13 repelling beads joined by 16 springs into two beads bridged by strands of 1, 3, 3, 4 and 5 springs

Classical beads a to m move in three dimensions. Each of the springs ab, ad, bc, bf, bi, bm, cd, ce, cg, cj, ef, gh, hi, jk, kl, lm has the energy r²/2, and each of the 78 pairs of beads adds 1/r, r being their distance. Springs can cross. Enclose the lowest energy E₀.

Bounds are rounded outwards (lower ones down, upper ones up), the best c down, and energies in other dimensions up. Unless stated otherwise, gaps come from the printed bounds.

For any w > 0, 1/r ≥ m(w) − wr²/2 with m = (3/2)w^(1/3), and equality at w = 1/r³. Giving each pair a weight w leaves Σ m(w) plus a quadratic form in the positions, with the matrix Ω = L − L(w), where L is the springs' graph Laplacian and L(w) that of the weights. So Ω ⪰ 0 proves E₀ ≥ Σ m(w).

Equal weights. The degrees are 2, 5, 5, 2, 2, 2, 2, 2, 2, 2, 2, 2, 2, and det(λ − L) = λ(λ − 1)(λ − 3)(λ⁵ − 12λ⁴ + 50λ³ − 87λ² + 59λ − 13)(λ⁵ − 16λ⁴ + 92λ³ − 241λ² + 289λ − 127). Its lowest nonzero root, 0.4478, must cover the eigenvalue 13w of L(w), so w = 0.03444 (rounded down) and E₀ ≥ 38.06.

Paths. There are 16, 27, 27, 8 pairs at graph distances D = 1, 2, 3, 4. Try w = c/D³. By Cauchy–Schwarz a pair's r² is at most D times the sum of r² along a shortest path, so it loads each spring there by c/D², shared equally among such paths. The loads, divided by c, are
bc: 1 + 6/4 + (49/6)/9 + (7/3)/16 = 3.5532
bm cj: 1 + 5/4 + (17/2)/9 + 4/16 = 3.4444
bi cg: 1 + 5/4 + 7/9 + 2/16 = 3.1528
ab bf cd ce: 1 + 4/4 + 5/9 + 1/16 = 2.6181
jk lm: 1 + 2/4 + (9/2)/9 + 4/16 = 2.25
gh hi: 1 + 2/4 + 3/9 + 1/16 = 1.8958
kl: 1 + 2/4 + (3/2)/9 + (7/3)/16 = 1.8125
ad ef: 1 + 1/4 + (8/3)/9 + (2/3)/16 = 1.588
Loads up to 1 keep Ω ⪰ 0, so c ≈ 0.2814. The unrounded c gives m ≈ 0.9830, 0.4915, 0.3277, 0.2457 and E₀ ≥ 39.81. Testing Ω directly allows c = 0.4222, for 45.57.

Free weights. E is convex in the Gram matrix of the beads, so its minimum in 12 dimensions is easy to find, and its unrounded distances give the best w, here rounded down.
pairs | D | r | w | m | r in 3D
ab bf cd ce | 1 | 1.461 | 0.32 | 1.0260 | 1.43
ad ef | 1 | 1.175 | 0.617 | 1.2770 | 1.17
bc | 1 | 1.481 | 0.307 | 1.0119 | 1.50
bi cg | 1 | 1.619 | 0.235 | 0.9257 | 1.65
bm cj | 1 | 1.713 | 0.199 | 0.8757 | 1.74
gh hi | 1 | 1.264 | 0.494 | 1.1858 | 1.28
jk lm | 1 | 1.357 | 0.4 | 1.1052 | 1.37
kl | 1 | 1.258 | 0.502 | 1.1921 | 1.27
ac bd be cf | 2 | 1.968 | 0.131 | 0.7618 | 1.95
af de | 2 | 2.296 | 0.0826 | 0.6533 | 2.84
ai dg eg fi | 2 | 2.474 | 0.066 | 0.6062 | 2.17
am dj ej fm | 2 | 2.606 | 0.0564 | 0.5752 | 2.31
bg ci | 2 | 2.335 | 0.0785 | 0.6423 | 2.37
bh ch | 2 | 2.544 | 0.0607 | 0.5895 | 2.58
bj cm | 2 | 2.555 | 0.0599 | 0.5869 | 2.59
bl ck | 2 | 2.872 | 0.0422 | 0.5222 | 2.90
gi | 2 | 1.910 | 0.143 | 0.7844 | 1.94
gj im | 2 | 2.834 | 0.0439 | 0.5292 | 3.31
jl km | 2 | 2.213 | 0.0923 | 0.6779 | 2.24
ae df | 3 | 2.579 | 0.0582 | 0.5813 | 3.08
ag di ei fg | 3 | 2.892 | 0.0413 | 0.5185 | 2.65
ah dh eh fh | 3 | 3.214 | 0.0301 | 0.4666 | 2.88
aj dm em fj | 3 | 3.106 | 0.0333 | 0.4826 | 2.87
al dk ek fl | 3 | 3.618 | 0.0211 | 0.4145 | 3.26
bk cl | 3 | 3.180 | 0.0311 | 0.4717 | 3.21
gk il | 3 | 3.951 | 0.0162 | 0.3795 | 4.54
gm ij | 3 | 3.559 | 0.0221 | 0.4209 | 3.97
hj hm | 3 | 3.767 | 0.0187 | 0.3981 | 4.31
jm | 3 | 2.428 | 0.0698 | 0.6176 | 2.47
ak dl el fk | 4 | 3.817 | 0.0179 | 0.3924 | 3.48
gl ik | 4 | 4.244 | 0.013 | 0.3527 | 4.81
hk hl | 4 | 4.659 | 0.00988 | 0.3219 | 5.40
Ω has the diagonal 0.525, 3.085, 3.085, 0.525, 0.525, 0.525, 0.74, 0.713, 0.74, 0.915, 0.815, 0.815, 0.915, and exact elimination finds only the positive pivots 0.525, 2.20, 2.93, 0.03, 0.353, 0.005, 0.423, 0.177, 0.005, 0.180, 0.009, 0.008. So E₀ ≥ 49.57. Weights of 14 digits (0.01 s) give 49.59, and with the best of 150 descents in 3D,
49.59 ≤ E₀ ≤ 49.96.

Relative to the upper bound, the gap is 24% with equal weights, 20% with paths, 8.8% with the best c and 0.74% with free weights. The relaxed optimum spans 4 dimensions (numerically), with Σx² = 25.4, 9.12, 8.04, 5.27 along its principal axes. The trial has Σx² = 33.0, 8.25, 8.09. Of the gap, from unrounded values, 0.1% is the quadratic form Ω, and the tangents lose 99.9%, led by the rows of af (18.3%), ai (11.0%) and ae (10.9%). The best energies found in 1D (68.22) and in 2D (52.20) obey the same bound.